Weighted clusters for the spin-1/2 Heisenberg model on a bond-depleted dice lattice, J = (1, 1, 1, 1)

Spins 1/2 sit on an infinite dice lattice with 1/9 of its bonds removed. Its 2D cell has nine sites (A1, A2, B, C1 to C4, D1, D2), and C3(0,1) is C3 shifted by (0,1) cells. Each cell's 16 bonds form four symmetry classes:
class 1, J₁ = 1: A1–C1, A1–C2, A2–C3(0,1), A2–C4 (making three-site paths)
class 2, J₂ = 1: A1–C3, A1–C4(−1,0), A2–C1(0,1), A2–C2(1,0) (making three-site paths)
class 3, J₃ = 1: B–C1, B–C2(1,−1), B–C3(1,0), B–C4 (making four-arm stars)
class 4, J₄ = 1: A1–D1, A1–D2, A2–D1, A2–D2 (making squares)
H = Σ J Sᵢ·Sⱼ counts each bond once, with ħ = 1. Bound the ground-state energy per site, e.

Bounds are rounded outwards (lower ones down, upper ones up). Unless stated otherwise, gaps and percentages come from the printed numbers.

Let c₁, c₂, c₃, c₄ be the means of ⟨S·S⟩ over each class. Then e = (4/9)c₁ + (4/9)c₂ + (4/9)c₃ + (4/9)c₄. Adding angular momenta shows 4c₃ ≥ −3/2 on a four-arm star (B, C1, C4, C3(1,0), C2(1,−1)) and 2c₁ + 2c₂ + 2c₄ ≥ −2 on a six-arm star (A1, C1, C2, C3, D1, D2, C4(−1,0)). Multiplying by 1/9 and 2/9 and summing gives e ≥ −0.6112.

Any state bounds e from above. These repeat a unit along the given cell vectors, perhaps with commuting or disjoint gates on top, so that interval arithmetic can evaluate them on the infinite lattice.
optimized unit | repeated by | e ≤
nine unentangled spins | (1,0) (0,1) | −0.4444
nine spins with 16 commuting gates exp(−iθSᶻSᶻ), one a bond, in local axes | (1,0) (0,1) | −0.5665
one 15-site and one 12-site cluster | (1,0) (1,−3) | −0.5436
one 16-site and one 11-site cluster joined by five 4-site and two 3-site gates | (1,1) (1,−2) | −0.5786

For Anderson's cluster bound, spread one cell's total couplings, 4 for c₁, 4 for c₂, 4 for c₃ and 4 for c₄, over the matching terms in a cluster, to make an operator W. Averaged over its symmetry copies, ⟨W⟩ = 9e in the ground state, so e ≥ λ/9 for its lowest eigenvalue λ. The weights can be tuned, and other terms added with weights that cancel over equivalent places, since neither changes that average. These are six of 47 clusters tried with tuned weights, each the best trade-off of bound and simplicity in its size range, except V, picked as a weaker contrast:
I, a class-2 bond with five of its seven neighbours: A1, C3, C4(−1,0), B(−1,0), C1, C2, D1
II, a class-1 bond with six of its seven neighbours and one further site: A1, C1, C3, A2(0,−1), D1, D2, C4(−1,0), C2, B(−1,0)
III, a square with six of its eight neighbours and one further site: A1, C3, B(−1,0), C4(−1,0), C1(−1,0), C2(0,−1), A2(−1,−1), C1, C2, D1, D2
IV, a square with its eight neighbours and one further site: A1, C3, B(−1,0), C4(−1,0), C1(−1,0), C2(0,−1), A2(−1,−1), C1, C2, A2(−1,0), A2(0,−1), D1, D2
V, B with its four neighbours and eight further sites: B, C1, C4, C3(1,0), C2(1,−1), A1(1,0), A2(0,−1), A1, A2, A1(1,−1), A2(1,−1), D1, D2(1,−1)
VI, a class-4 square with its eight neighbours and four further sites: A1, D1, A2, D2, C1, C2, C4, C3(0,1), B, B(−1,1), C3, C1(0,1), C2(1,0), C4(−1,0), B(−1,0), B(0,1)

The table has certified lower bounds on e, with the number of free weights in brackets. The gap is from a row's best bound to the best trial state's energy, relative to that energy's magnitude, 0.5786.
cluster | sites | bonds by class | equal weights | tuned weights | added pair terms | added four-site terms | gap | seconds
I | 7 | 2+2+2+1 | −0.6919 | −0.6919 (3) | −0.6919 (6) | −0.6919 (26) | 20% | <0.1
II | 9 | 3+3+2+2 | −0.6818 | −0.6448 (6) | −0.6442 (14) | −0.6442 (113) | 11% | 0.3
III | 11 | 2+4+4+2 | −0.6443 | −0.6037 (2) | −0.6024 (5) | −0.6024 (29) | 4.1% | 0.3
IV | 13 | 4+6+4+2 | −0.6807 | −0.6030 (4) | −0.6018 (7) | not run | 4.0% | 1
V | 13 | 4+4+4+4 | −0.7173 | none free | none free | not run | 24% | 0.1
VI | 16 | 4+4+8+4 | −0.6269 | −0.6265 (1) | −0.6261 (2) | not run | 8.2% | 17
On IV, tuned weights close 76% of the gap from −0.6807 and added pair terms 1.2%. The 11 sites of III beat the 13 of V by 0.1149.

Number the sites of III from 1 to 11. Each row's terms share its weight evenly.
for | terms | equal weight | mean in a ground state of that W | tuned weight
c₁ | 1–8, 1–9 | 4 | −0.363 | 4
c₂ | 1–2, 1–4 | 2 | −0.237 | 4
c₂ | 5–7, 6–7 | 2 | −0.492 | 0
c₃ | 2–3, 3–4 | 2 | −0.353 | 2.2
c₃ | 3–5, 3–6 | 2 | −0.365 | 1.8
c₄ | 1–10, 1–11 | 4 | −0.363 | 4
Equal weights let c₂ be −0.492 on 5–7 but −0.237 on the equivalent 1–2. Tuning gives these two terms the weights 0 and 2.0, and both means become −0.317 in a mixture of the tuned W's lowest states. For total Sᶻ = 3/2, 5/2, 7/2, 9/2, 11/2, W's lowest levels are −5.4333, −5.4333, −5.4333, −3.0356, 4.0000, and no other sector goes below the least of them. With these rounded weights, interval Cholesky factorization proves W ≥ −5.4334, so e ≥ −0.6038. The table's −0.6037 comes from a separate certificate, with the weights tuned to seven decimals.

That optimum still tells apart operators that the lattice makes equivalent. Added terms equalize the sets (a) and (b) in turn, each the best of up to four tried, using two of the three further free weights.
set | added terms | mean just before its turn | weight
(a) | S·S on 1–5, 1–6 | −0.180 | 0.36
(a) | S·S on 2–7, 4–7 | −0.287 | −0.36
(b) | S·S on 1–3 | 0.184 | 0.45
(b) | S·S on 3–7 | 0.173 | −0.45
The six earlier weights are now 4, 3.97, 0.03, 2.27, 1.73, 4. With this rounding, W ≥ −5.4215, so e ≥ −0.6024, a gain of 0.0014. With unrounded weights, the two steps bring 78% and 22% of the gain.

The best lower bound is the table's entry for IV with added pair terms, whose certificate isn't printed. So −0.6018 ≤ e ≤ −0.5786, which is 0.1342 to 0.1574 below the unentangled state's −0.4444. Quantum Monte Carlo on 900 sites at temperature 1/40 gives an uncertified −0.5813 ± 0.0001, 88% of the way from the lower bound to the upper.
uncertified mean | optimum of cluster IV | best trial state | difference × coefficient in e
c₁ | −0.3289 | −0.2993 | 0.0132
c₂ | −0.3147 | −0.3097 | 0.0022
c₃ | −0.3672 | −0.3539 | 0.0059
c₄ | −0.3430 | −0.3391 | 0.0017
The last column adds up to 0.0230, which differs from cluster IV's gap of 0.0232 owing to rounding.

Retuning cluster IV, without added terms, at other values of J₄ gives these bounds, beside its uncertified means:
J₄ | e ≥ | c₁ | c₂ | c₃ | c₄
0.25 | −0.5079 | −0.37 | −0.36 | −0.36 | −0.21
0.5 | −0.5344 | −0.36 | −0.35 | −0.37 | −0.27
0.75 | −0.5667 | −0.34 | −0.33 | −0.37 | −0.31
1.25 | −0.6425 | −0.31 | −0.30 | −0.37 | −0.37
1.5 | −0.6845 | −0.30 | −0.29 | −0.37 | −0.39
2 | −0.7750 | −0.27 | −0.26 | −0.37 | −0.42
Used as a trial state at another J₄, the original ground state has energy e + ((4/9)c₄)(J₄ − 1), which can't be below that row's bound. Since e ≤ −0.5786, J₄ = 2 gives c₄ ≥ (−0.7750 + 0.5786)/(4/9) ≥ −0.442 and J₄ = 0.25 gives c₄ ≤ (−0.5079 + 0.5786)/(−1/3) ≤ −0.212.